Ising model on the hexagonal lattice of chains, with J₁, J₂, J₃ and h

The infinite hexagonal lattice of chains consists of the integer points (x, y, z), with metric R² = 3x² + 3xy + 3y² + 2z². Each site has a spin σ = ±1, and H = Σ J σᵢσⱼ − Σ h σᵢ, counting each pair once, with couplings labelled by symmetry class.

class | R² | example | pairs per site
1 | 2 | (0,0,0) to (0,0,1) | 1
2 | 3 | (0,0,0) to (1,0,0) | 3
3 | 5 | (0,0,0) to (1,0,1) | 6

Bound the ground-state energy per site, E₀, for (J₁, J₂, J₃, h) = (5, 3, 1, 15), (−4, 3, −1, 2), (3, 1, 1, 14), (5, 4, 2, 7), (3, 1, 1, 20) and (3, 1, 1, 1).

With spatial averages M = ⟨σ⟩ and C = ⟨σᵢσⱼ⟩, the energy per site is E = J₁C₁ + 3J₂C₂ + 6J₃C₃ − hM. An inequality that holds in every state of a small cluster can be averaged over all the cluster's symmetry images. That makes it a linear constraint on these moments in any configuration, periodic or not. Below, a, b, c, … are the values on a cluster's sites, in order, and brackets give the classes of their pairs. Each step adds a constraint that the last optimum violates, and minimizes E again. The steps were picked from a wider search, with the final certificate known.

For (5, 3, 1, 15), E = −15M + 5C₁ + 9C₂ + 6C₃. Term by term, E ≥ −35 at the moments (M, C₁, C₂, C₃) = (1, −1, −1, −1).
On the pair a (0,0,0), b (1,0,0) [in class 2], L₁ = ⟨(1−a)(1−b)⟩ = 1 − 2M + C₂ ≥ 0. It was −2 at the last optimum; now linear programming gives E ≥ −20 at (0, −1, −1, −1).
On the triangle a (0,0,0), b (0,1,0), c (1,0,1) [ab in class 2; ac, bc in 3], ⟨(a+b+c)²⟩ = 3 + 2C₂ + 4C₃ ≥ 1, as the sum is odd, so L₂ = 1 + C₂ + 2C₃ ≥ 0. It was −2; now E ≥ −17 at (1, −1, 1, −1).
On (0,0,0), (0,0,1) [in class 1], L₃ = ⟨(1−a)(1−b)⟩ = 1 − 2M + C₁ ≥ 0. It was −2; now E ≥ −14 at (0, −1, −1, 0).
On (0,0,0), (1,0,0), (0,1,0) [all pairs in class 2], (a+b+c)² ≥ 1 gives L₄ = 1 + 3C₂ ≥ 0. It was −2; now E ≥ −35/3 at (1/3, −1/3, −1/3, −1/3).
On the tetrahedron a (0,0,0), b (1,0,0), c (0,1,0), d (0,0,1) [ad in 1; ab, ac, bc in 2; bd, cd in 3], ⟨(a+b+c+d−1)²⟩ = 5 − 8M + 2C₁ + 6C₂ + 4C₃ ≥ 1, so L₅ = 2 − 4M + C₁ + 3C₂ + 2C₃ ≥ 0. It was −4/3; now E ≥ −8 at (0, −1, −1/3, 0).
On the rectangle a (0,0,0), b (1,0,0), c (0,0,1), d (1,0,1) [ac, bd in 1; ab, cd in 2; ad, bc in 3], ⟨(a+b+c+d−1)²⟩ = 5 − 8M + 4C₁ + 4C₂ + 4C₃ ≥ 1, so L₆ = 1 − 2M + C₁ + C₂ + C₃ ≥ 0. It was −1/3; now E ≥ −23/3 at (1/3, −1/3, −1/3, 1/3).
The certificate is E + 23/3 = (3/2)L₃ + (1/6)L₄ + (5/2)L₅ + L₆, in which no term is negative. From above, a search of periodic cells suggests σ = −1 only where x − y − z ≡ 0 mod 3 (3-site cell). Per cell 2 of 3, 6 of 9 and 6 of 18 pairs are antiparallel, which matches the optimum, so E₀ = −23/3.
Relative to the ordering energy (a uniformly random configuration’s energy minus this one’s), 23/3, the gap went 357%, 161%, 122%, 83%, 52%, 4.3%, 0, and dropping one constraint reopens it to 4.3% (L₄), 8.7% (L₅) or 4.3% (L₆). Dropping just L₃ costs nothing. For general couplings the multipliers are (h − 12J₃)/2 on L₃, (2J₁ + 6J₂ − 12J₃ − h)/6 on L₄, (h − 2J₁)/2 on L₅ and 2J₁ + 6J₃ − h on L₆. Varying J₂ alone, the proof holds for J₂ ≥ 17/6.

For (−4, 3, −1, 2), E = −2M − 4C₁ + 9C₂ − 6C₃. With L₁ to L₆, E ≥ −41/3 at (1/3, 1, −1/3, 1).
On (0,0,0), (1,0,0), (0,0,1) [ac in 1; ab in 2; bc in 3], (a+b−c)² ≥ 1 gives L₇ = 1 − C₁ + C₂ − C₃ ≥ 0. It was −4/3; now E ≥ −25/3 at (1/3, −1/3, −1/3, 1).
On the sites of L₂, (a+b−c)² ≥ 1 gives L₈ = 1 + C₂ − 2C₃ ≥ 0. It was −4/3; now E ≥ −7 at (1/3, 1/3, −1/3, 1/3).
On the sites of L₅, ⟨(a+b+c−d−1)²⟩ = 5 − 4M − 2C₁ + 6C₂ − 4C₃ ≥ 1, so L₉ = 2 − 2M − C₁ + 3C₂ − 2C₃ ≥ 0. It was −2/3; now E ≥ −19/3 at (0, 1/3, −1/3, 1/3).
On a (0,0,0), b (1,0,0), c (0,1,0), d (0,0,1), e (1,0,1) [ad, be in 1; ab, ac, bc, de in 2; ae, bd, cd, ce in 3], ⟨(a+b+c−d−e)²⟩ = 5 − 4C₁ + 8C₂ − 8C₃ ≥ 1, so L₁₀ = 1 − C₁ + 2C₂ − 2C₃ ≥ 0. It was −2/3; now E ≥ −17/3 at (1/3, 1, −1/3, −1/3).
The certificate is E + 17/3 = L₁ + (2/3)L₂ + (11/3)L₁₀ + (1/3)(1 − C₁). Take σ = −1 only where x − y ≡ 0 mod 3 (3-site cell). Per cell 0 of 3, 6 of 9 and 12 of 18 pairs are antiparallel, which matches the optimum, so E₀ = −17/3.
Relative to the ordering energy, 17/3, the gap went 141%, 47%, 24%, 12%, 0, and dropping one constraint reopens it to 12% (L₁₀). Dropping just L₁ or L₂ costs nothing. As C₂ = −1/3 + (1/3)L₂ + (1/3)L₁₀ − (1/3)(1 − C₁), any configuration within ε of E₀ has −1/3 − ε ≤ C₂ ≤ −1/3 + (1/2)ε.

For (3, 1, 1, 14), E = −14M + 3C₁ + 3C₂ + 6C₃. With L₁ to L₁₀, E ≥ −14 at (1, 1, 1, −1).
On (0,0,0), (1,0,1) [in class 3], L₁₁ = ⟨(1−a)(1−b)⟩ = 1 − 2M + C₃ ≥ 0. It was −2; now E ≥ −7 at (1/2, 0, 0, 0).
On the sites of L₁₀, ⟨(a+b+c+d+e−2)²⟩ = 9 − 20M + 4C₁ + 8C₂ + 8C₃ ≥ 1, so L₁₂ = 2 − 5M + C₁ + 2C₂ + 2C₃ ≥ 0. It was −1/2; now E ≥ −20/3 at (1/3, −1/3, 1/3, −1/3).
The certificate is E + 20/3 = (2/3)L₃ + (5/3)L₆ + 3L₁₁ + (2/3)L₁₂. Take σ = −1 only where 2x − 2y + 3z ≡ 0, 2 mod 6 (6-site cell). Per cell 4 of 6, 6 of 18 and 24 of 36 pairs are antiparallel, which matches the optimum, so E₀ = −20/3.
Relative to the ordering energy, 20/3, the gap went 110%, 5.0%, 0, and dropping one constraint reopens it to 20% (L₃), 7.1% (L₆), 30% (L₁₁) or 5.0% (L₁₂). The simpler choice of σ = −1 only where z ≡ 0 mod 2 (2-site cell) has moments (0, −1, 1, −1), so the certificate's nonzero term is L₁₂ = 1, and it lies (2/3)·1 = 2/3 above the lower bound.

For (5, 4, 2, 7), E = −7M + 5C₁ + 12C₂ + 12C₃. With L₁ to L₁₂, E ≥ −32/3 at (−1/3, −1, −1/3, −1/3).
On the sites of L₇, (a+b+c)² ≥ 1 gives L₁₃ = 1 + C₁ + C₂ + C₃ ≥ 0. It was −2/3; now E ≥ −29/3 at (0, −1/3, −1/3, −1/3).
On the sites of L₁₀, ⟨(a+b+c+d+e)²⟩ = 5 + 4C₁ + 8C₂ + 8C₃ ≥ 1, so L₁₄ = 1 + C₁ + 2C₂ + 2C₃ ≥ 0. It was −2/3; now E ≥ −38/5 at (1/5, 1/5, −1/5, −2/5).
On a (0,0,0), b (1,0,0), c (0,1,0), d (0,0,1), e (1,0,1), f (0,1,1) [ad, be, cf in 1; ab, ac, bc, de, df, ef in 2; ae, af, bd, bf, cd, ce in 3], ⟨(a+b+c+d+e+f−1)²⟩ = 7 − 12M + 6C₁ + 12C₂ + 12C₃ ≥ 1, so L₁₅ = 1 − 2M + C₁ + 2C₂ + 2C₃ ≥ 0. It was −2/5; now E ≥ −19/3 at (0, 1/3, −1/3, −1/3).
The certificate is E + 19/3 = L₂ + (1/3)L₄ + (3/2)L₁₄ + (7/2)L₁₅. Take σ = −1 only where 2x − 2y + 3z ≡ 0, 1, 4 mod 6 (6-site cell). Per cell 2 of 6, 12 of 18 and 24 of 36 pairs are antiparallel, which matches the optimum, so E₀ = −19/3.
Relative to the ordering energy, 19/3, the gap went 68%, 53%, 20%, 0, and dropping one constraint reopens it to 11% (L₂), 2.6% (L₄), 16% (L₁₄) or 20% (L₁₅). For general couplings the multipliers are 3J₃ − J₁ on L₂, (3J₂ − J₁ − 3J₃)/3 on L₄, (2J₁ − h)/2 on L₁₄ and h/2 on L₁₅. Varying h alone, the proof holds for 0 ≤ h ≤ 10. Above 10 the structure is beaten by σ = −1 only where x − y ≡ 0 mod 3 (3-site cell), with moments (1/3, 1, −1/3, −1/3).

For (3, 1, 1, 20), E = −20M + 3C₁ + 3C₂ + 6C₃. With L₁ to L₁₅, E ≥ −48/5 at (3/5, 1/5, 1/5, 1/5).
On the sites of L₁₅, ⟨(a+b+c+d+e+f−3)²⟩ = 15 − 36M + 6C₁ + 12C₂ + 12C₃ ≥ 1, so L₁₆ = 7 − 18M + 3C₁ + 6C₂ + 6C₃ ≥ 0. It was −4/5; now E ≥ −28/3 at (2/3, 1/3, 1/3, 1/3).
The certificate is E + 28/3 = L₁ + 2L₃ + 4L₁₁ + (1/3)L₁₆. Take σ = −1 only where 2x − 2y + 3z ≡ 0 mod 6 (6-site cell). Per cell 2 of 6, 6 of 18 and 12 of 36 pairs are antiparallel, which matches the optimum, so E₀ = −28/3.
Relative to the ordering energy, 28/3, the gap went 2.9%, 0, and dropping one constraint reopens it to 1.8% (L₁), 29% (L₃), 29% (L₁₁) or 2.9% (L₁₆). For general couplings the multipliers are (h − 2J₁ − 12J₃)/2 on L₁, (2J₁ − 6J₂ − 12J₃ + h)/4 on L₃, (h − 2J₁ − 6J₂)/2 on L₁₁ and (2J₁ + 6J₂ + 12J₃ − h)/12 on L₁₆. Varying J₃ alone, the proof holds for 2/3 ≤ J₃ ≤ 7/6. Below 2/3 the structure is beaten by σ = +1 everywhere, with moments (1, 1, 1, 1). Above 7/6 it is beaten by σ = −1 only where 2x − 2y + 3z ≡ 0, 2 mod 6 (6-site cell), with moments (1/3, −1/3, 1/3, −1/3).

For (3, 1, 1, 1), E = −M + 3C₁ + 3C₂ + 6C₃. With L₁ to L₁₆, E ≥ −6 at (0, −1, 1, −1).
The certificate is E + 6 = L₁₄ + (1/2)L₁₅ + (3/2)(1 + C₁) + 3(1 + C₃). Take σ = −1 only where z ≡ 0 mod 2 (2-site cell). Per cell 2 of 2, 0 of 6 and 12 of 12 pairs are antiparallel, which matches the optimum, so E₀ = −6.
As M = (1/2)L₁₄ − (1/2)L₁₅, any configuration within ε of E₀ has −ε ≤ M ≤ (1/2)ε.

The searches whose results were kept took 1 s.